Free energy of the three-state Potts antiferromagnet in a field on the square lattice with second neighbours

The infinite square lattice with second neighbours has a site at each integer (x,y). Sites that differ by (1,0) or (0,1) share a bond of type 1, and those that differ by (1,−1) or (1,1) share a bond of type 2. Each site has a colour a, b or c. δᵢⱼ is 1 for equal colours, uᵢ is 1 for colour a, and both are otherwise 0. The Boltzmann weight has a factor (2/3)^δᵢⱼ for each bond of type 1, (1/6)^δᵢⱼ for each bond of type 2 and (3/4)^uᵢ for each site. Bound κ = lim Z^(1/N), where Z sums these weights on a rectangle of N sites with free boundaries. The free energy per site is −kT ln κ.

Bounds are rounded outwards (lower ones down, upper ones up), and the gaps between them come from the printed numbers.

Let λₙ and μₙ be the growth factors of Z per row on an open strip and on a cylinder, with rows of n sites. Building Z column by column instead uses a matrix S that is symmetric, because the weights are mirror symmetric. Rayleigh's principle for S, with half of a strip as trial vector, gives κ^(n−m) ≥ λₙ/λₘ for odd m < n, and tr Sⁿ gives κⁿ ≤ μₙ for even n (Calkin–Wilf).

Each growth factor is the top eigenvalue of a transfer matrix T. Rows equivalent under spatial symmetry or exchanging b with c form one class. Entry (i, j) sums the weights of all rows of class j that can follow one of class i.

Strip of 1, on a, b: 12T = [6 24; 9 20], so λ₁ = (13 + √265)/12 ≈ 2.4399.
Strip of 2, on aa, ab, bb, bc: 3888T = [18 1296 5184 7776; 162 3807 2880 3240; 1458 6480 2624 864; 1458 4860 576 1836] maps (50, 36, 43, 32) to (519300, 372672, 446660, 331380), so 372672/36 ≤ 3888λ₂ ≤ 446660/43. Numerically, λ₂ ≈ 2.6660.
Cylinder of 2, joined both ways round, on aa, ab, bb, bc: 419904T = [36 23328 373248 839808; 1944 358911 190080 291600; 104976 641520 186688 15552; 104976 437400 6912 186948] maps (13, 9, 11, 8) to (11034612, 7679151, 9316352, 6872904), so 9316352/11 ≤ 419904μ₂ ≤ 6872904/8. Numerically, μ₂ ≈ 2.0315.

Each eigenvalue lies between a Rayleigh quotient and the largest ratio (Tv)ᵢ/vᵢ of a positive vector (Collatz–Wielandt), and what follows uses those enclosures unrounded, or the exact values. The table takes the best m, and gives the least gap so far in ln κ over the estimated entropy, Δ ≈ 0.64 per site. The time at n = 5 includes finding μ₅.
n | m | κ ≥ | κ ≤ | gap/Δ | time
2 | 1 | 1.0926 | 1.4254 | 42% | <0.01 s
3 | 1 | 1.1198 | – | 38% | <0.01 s
4 | 3 | 1.1490 | 1.2153 | 8.8% | <0.01 s
5 | 3 | 1.1523 | – | 8.3% | 0.01 s
6 | 5 | 1.1540 | 1.1785 | 3.3% | 0.02 s
7 | 5 | 1.1554 | – | 3.1% | 0.01 s
8 | 5 | 1.1554 | 1.1669 | 1.5% | 0.2 s
9 | 7 | 1.1562 | – | 1.4% | 0.1 s
10 | 7 | 1.1562 | 1.1622 | 0.81% | 2 s
11 | 9 | 1.1565 | – | 0.77% | 2 s
12 | 9 | 1.1564 | 1.1600 | 0.47% | 25 s

Parity matters here: μ₃^(1/3) = 1.1471 is below κ.

Altogether 1.1565 ≤ κ ≤ 1.1600, so 0.1453 ≤ ln κ ≤ 0.1485. With all weights raised to the powers 1 ∓ 0.2, μ₁₂ gives κ ≤ 1.2971 and κ ≤ 1.0594. As ln κ is convex in that power, chords to κ ≥ 1.1565 bound its slope, the mean log weight per site: −0.58 ≤ ⟨ln w⟩ ≤ −0.43. So the entropy has 0.57 ≤ ln κ − ⟨ln w⟩ ≤ 0.73.